Closed-walk bounds for the Γ-matrix Kitaev model on a modulated square lattice, K = (3, 2, 1, 2)

Spins 3/2, each with five anticommuting Hermitian matrices Γ that square to 1, sit on an infinite square lattice with a periodic pattern of couplings. Its 2D cell has six sites (A1, A2, B1, B2, C1, C2), and A2(1,0) is A2 shifted by (1,0) cells. Each cell's twelve bonds form four symmetry classes:
class 1, K₁ = 3: A1–A2, A1–A2(1,0) (making chains)
class 2, K₂ = 2: A1–B1, A1–B1(−1,0), A2–B2(0,−1), A2–B2(−1,−1) (making chains)
class 3, K₃ = 1: B1–C1, B1–C1(1,0), B2–C2, B2–C2(−1,0) (making chains)
class 4, K₄ = 2: C1–C2, C1–C2(−1,0) (making chains)
A site uses a different Γ for each of its bonds in H = Σ K ΓᵢΓⱼ. Bound the ground-state energy per site, e, without assuming a flux sector.

Bounds are rounded outwards (lower ones down, upper ones up), and any percentage after “over” down. Gaps come from the printed bounds.

Kitaev's mapping turns H into free Majorana fermions with conserved bond signs uᵢⱼ = −uⱼᵢ = ±1. For the best signs, e = −⟨|ε|⟩/2, averaged over the eigenvalues ε of Mᵢⱼ = iKuᵢⱼ. Row sums show |ε| ≤ 10. The moments μₙ = ⟨εⁿ⟩ count closed walks, and odd loops cancel against their reverses. Let w₁, w₂, w₃, w₄, w₅, w₆, w₇ be the mean product of iu around these loops, from −1 (π flux) to 1:
w₁: A1–B1–A1(1,0)–A2(1,0), two squares a cell
w₂: A1–B1–C1–B1(−1,0), two squares a cell
w₃: B1–C1–C2–C1(1,0), two squares a cell
w₄: A1–A2–B2(0,−1)–A2(1,0)–A1(1,0)–B1, two hexagons a cell
w₅: A1–A2(1,0)–A1(1,0)–B1–C1–B1(−1,0), four hexagons a cell
w₆: A1–B1–C1(1,0)–C2–C1–B1(−1,0), four hexagons a cell
w₇: B1–C1–C2(−1,0)–B2–C2–C1(1,0), two hexagons a cell
With ΣK² = 26 at A1, 10 at B1 and 10 at C1,
  μ₂ = 46/3
  μ₄ = 1490/3 + 96w₁ + (32/3)w₂ + (32/3)w₃
  μ₆ = 61084/3 + 8928w₁ + 736w₂ + 480w₃ + 576w₄ + 288w₅ + 128w₆ + 16w₇
  μ₈ = 2794514/3 + 635328w₁ + (132928/3)w₂ + (57152/3)w₃ + 76032w₄ + 32256w₅ + (30208/3)w₆ + (3328/3)w₇ + (93632/3)v
where −1 ≤ v ≤ 1 averages the 54 further loops a cell that 8 steps can trace.

Cauchy–Schwarz gives e ≥ −√μ₂/2 ≥ −1.9579. An even polynomial that touches t = |ε| from above at 3 and 6 uses more:
  32076 + 6075t² − 108t⁴ + t⁶ − 26244t = (t − 3)²(t − 6)²(99 + 18t + t²) ≥ 0.
Averaging gives 26244⟨|ε|⟩ ≤ 275842/3 − 1440w₁ − 416w₂ − 672w₃ + 576w₄ + 288w₅ + 128w₆ + 16w₇, which is at most 286450/3, at w₁ = −1, w₂ = −1, w₃ = −1, w₄ = 1, w₅ = 1, w₆ = 1 and w₇ = 1. So e ≥ −143225/78732 > −1.8192.

For a trial sector, take u = 1 along each bond as listed, but −1 on A1–B1, A2–B2(0,−1) and C1–C2(−1,0), repeated in every cell. Then w₁ = −1, w₂ = −1, w₃ = −1, w₄ = 1, w₅ = 1, w₆ = 1 and w₇ = 1, and this sector has μ₄ = 1138/3 and μ₆ = 33676/3. Hölder's inequality gives e ≤ −√(μ₂³/μ₄)/2 ≤ −1.5413, and polynomials under |ε| of degree 8 and 60 give −1.7107 and −1.7790. An uncertified band sum is −1.7795.

Any even polynomial above |ε| on [0, 10] bounds e from below once every loop is given its worst flux. A linear program picks one of each degree, and Sturm's theorem checks it. The last two columns describe the uncertified optimum, and like the gap they use the loop relations.
degree | loop types | e ≥ | with loop relations | relative gap to −1.7790 | touches at t | w₁, w₂, w₃, w₄
2 | 0 | −1.9579 | −1.9579 | 10% | 3.9 | –
4 | 3 | −1.9082 | −1.9082 | 7.3% | 3.7, 10.0 | −1, −1, −1
6 | 7 | −1.8123 | −1.8119 | 1.8% | 2.5, 5.6 | −0.98, −1, −1, 1
8 | 28 | −1.8123 | −1.8079 | 1.6% | 2.4, 5.5, 10.0 | −1, −1, −1, 1
10 | 97 | −1.8123 | −1.7936 | 0.82% | 2.1, 4.7, 6.3 | −0.96, −0.96, −1, 1
Loops of types 1 and 2 merge into one of type 5, whose sign is their product. That relation requires w₁ − w₂ + w₅ ≤ 1. Without the relations, the optimum at degree 6 has w₁ = −0.94, w₂ = −1 and w₅ = 1, which makes the left side 1.06.

The best lower bound is the table's entry for degree 10 with loop relations, from a separate polynomial that isn't printed. So −1.7936 ≤ e ≤ −1.7790. At degree 10 with the loop relations, w₁ ≥ −0.66 would force e ≥ −1.7789, so over 83% of those squares have π flux; and w₂ ≥ −0.45 would force e ≥ −1.7789, so over 72% of those squares have π flux; and w₃ ≥ −0.44 would force e ≥ −1.7786, so over 72% of those squares have π flux. Only w₁, w₂ and w₃ were tested in this way.